Order of two Bloch levels at Γ in a hexagonal lattice with plane group p31m

A particle in the infinite continuum has H = −∇² + V, with

V = C₁
C₁ = sin(3x − 2y) + sin(3x − y) − sin(2x − 3y) − sin(2x + y) − sin(x − 3y) − sin(x + 2y)

The coordinates are the phases bᵢ·r of the cell's reciprocal basis, so ∇² = ∂x² + ∂x∂y + ∂y², with energies in units of ħ²b₁²/2m. Reciprocal vectors G = (h, j) have integer entries, and |G|² = h² + hj + j².

At Bloch vector k = (0, 0), sector A is even under (x, y) → (−x, −x + y) and (y, x). Sector B is odd under (−x, −x + y) and (y, x). Bound their lowest levels, E_A and E_B, and Δ = E_B − E_A.

Bounds are rounded outwards (lower ones down, upper ones up), and each term in a sum's upper bound is rounded up. Percentages, and bounds on Δ for this V, come from the printed numbers.

Term by term V ≥ −(1×6) = −6, and subdividing the cell proves V ≥ v = −4.4.

Sector A has symmetrized waves of kinetic energy 0, 1, 3, …, of which two are needed.

function | kinetic energy t | mean square
f₁ = 1 | 0 | 1
f₂ = sin(3x − 2y) + sin(3x − y) − sin(2x − 3y) − sin(2x + y) − sin(x − 3y) − sin(x + 2y) | 7 | 3

C₁f₁ = f₂
Vf₁ = f₂

So f₁ has energy θ = 0, and squared couplings (after normalization) w₂ = 1²×3 = 3. W = V − v is nonnegative with mean 4.4 in f₁, so Cauchy–Schwarz gives W ≥ |Wf₁⟩⟨Wf₁|/⟨f₁, Wf₁⟩ (Aronszajn). This rank-one term lifts the lowest level of −∇² + v from −4.4 to at least E, for any E between that and the next level, −3.4, at which Σ w/(t + v − E) ≤ 4.4²/(E + 4.4) − 4.4. At E = −3.41 the left side is 3/6.01 ≤ 0.500 and the right is at least 15.155, so E_A ≥ −3.41. V averages 0 in f₂, so f₁ + u f₂ has energy (6 u + 21 u²)/(1 + 3 u²), and u = −0.14 gives E_A ≤ −0.40.

Sector B starts at t = 1, 4, 7, …, of which three are needed.

function | t | mean square
g₁ = sin x − sin y − sin(x − y) | 1 | 3/2
g₂ = cos(3x − 2y) − cos(3x − y) − cos(2x − 3y) + cos(2x + y) + cos(x − 3y) − cos(x + 2y) | 7 | 3
g₃ = cos(4x − 3y) − cos(4x − y) − cos(3x − 4y) + cos(3x + y) + cos(x − 4y) − cos(x + 3y) | 13 | 3

C₁g₁ = −(1/2) g₂ + (1/2) g₃
Vg₁ = −0.5 g₂ + 0.5 g₃

Here θ = 1, and w₂ = 0.5²×2 = 0.5 and w₃ = 0.5²×2 = 0.5. Now W has mean 4.4, and E = −0.41 lies between −3.4 and −0.4. The sum is 0.5/3.01 + 0.5/9.01 ≤ 0.167 + 0.056 = 0.223, against 4.4²/2.99 − 4.4 ≥ 2.074, so E_B ≥ −0.41. V averages 0 in g₂, so g₁ + u g₂ has energy (1 − 2 u + 14 u²)/(1 + 2 u²), and u = 0.082 gives E_B ≤ 0.92.

So far −0.01 ≤ Δ ≤ 4.33, which leaves the order open. Now let P project on a sector's n functions of least kinetic energy, listed above or not. Ritz's upper bound ignores the rest. Schur's lower bound keeps the couplings to them, but lowers V to −4.4 among them. Aronszajn's lowers W = V + 4.4 ≥ 0 to WP(PWP)⁻¹PW, and also bounds the second level, which Temple's inequality needs.

sector | n | Ritz (upper) | Schur | Aronszajn | Temple | (upper − best lower)/splitting | time
A | 1 | 0.00 | −3.41 | −3.41 | no bound | 255% | 3 ms
A | 4 | 0.00 | −0.98 | −0.79 | no bound | 59% | 3 ms
A | 10 | −0.454 | −0.470 | −0.468 | −0.736 | 1.0% | 7 ms
A | 22 | −0.465706 | −0.465781 | −0.465779 | −0.468865 | 0.0055% | 9 ms
A | 49 | −0.46577293 | −0.46577296 | −0.46577296 | −0.46577504 | 2.2×10⁻⁶% | 6 ms
B | 1 | 1.00 | −0.41 | −0.41 | no bound | 105% | 3 ms
B | 4 | 0.916 | 0.849 | 0.851 | 0.739 | 4.9% | 3 ms
B | 10 | 0.87362 | 0.87301 | 0.87302 | 0.86917 | 0.045% | 3 ms
B | 22 | 0.8731183 | 0.8731171 | 0.8731171 | 0.8731021 | 9.0×10⁻⁵% | 4 ms

Hence 1.33889003 ≤ Δ ≤ 1.33889126, and A is lower. Among all the levels at this k (uncertified), E_A is band 1 and E_B is band 7.

First-order perturbation theory gives Δ = 1. Second order gives 0 − 3/7 ≈ −0.4286 for A, which is provably too high, by about 2.8% of |Δ|. For B it gives 1 − 0.5/6 − 0.5/12 ≈ 0.8750, which is provably too high, by about 0.14% of |Δ|.

With λV in place of V, the two unrounded second-order sums predict Δ ≈ 1 + 0.3036 λ².

λ | predicted | certified Δ
−1 | 1.30 | [1.33, 1.34]
0.25 | 1.02 | [1.01, 1.02]
0.5 | 1.08 | [1.07, 1.08]
1 | 1.30 | [1.33, 1.34]
2 | 2.21 | [2.60, 2.61]
4 | 5.86 | [6.22, 6.23]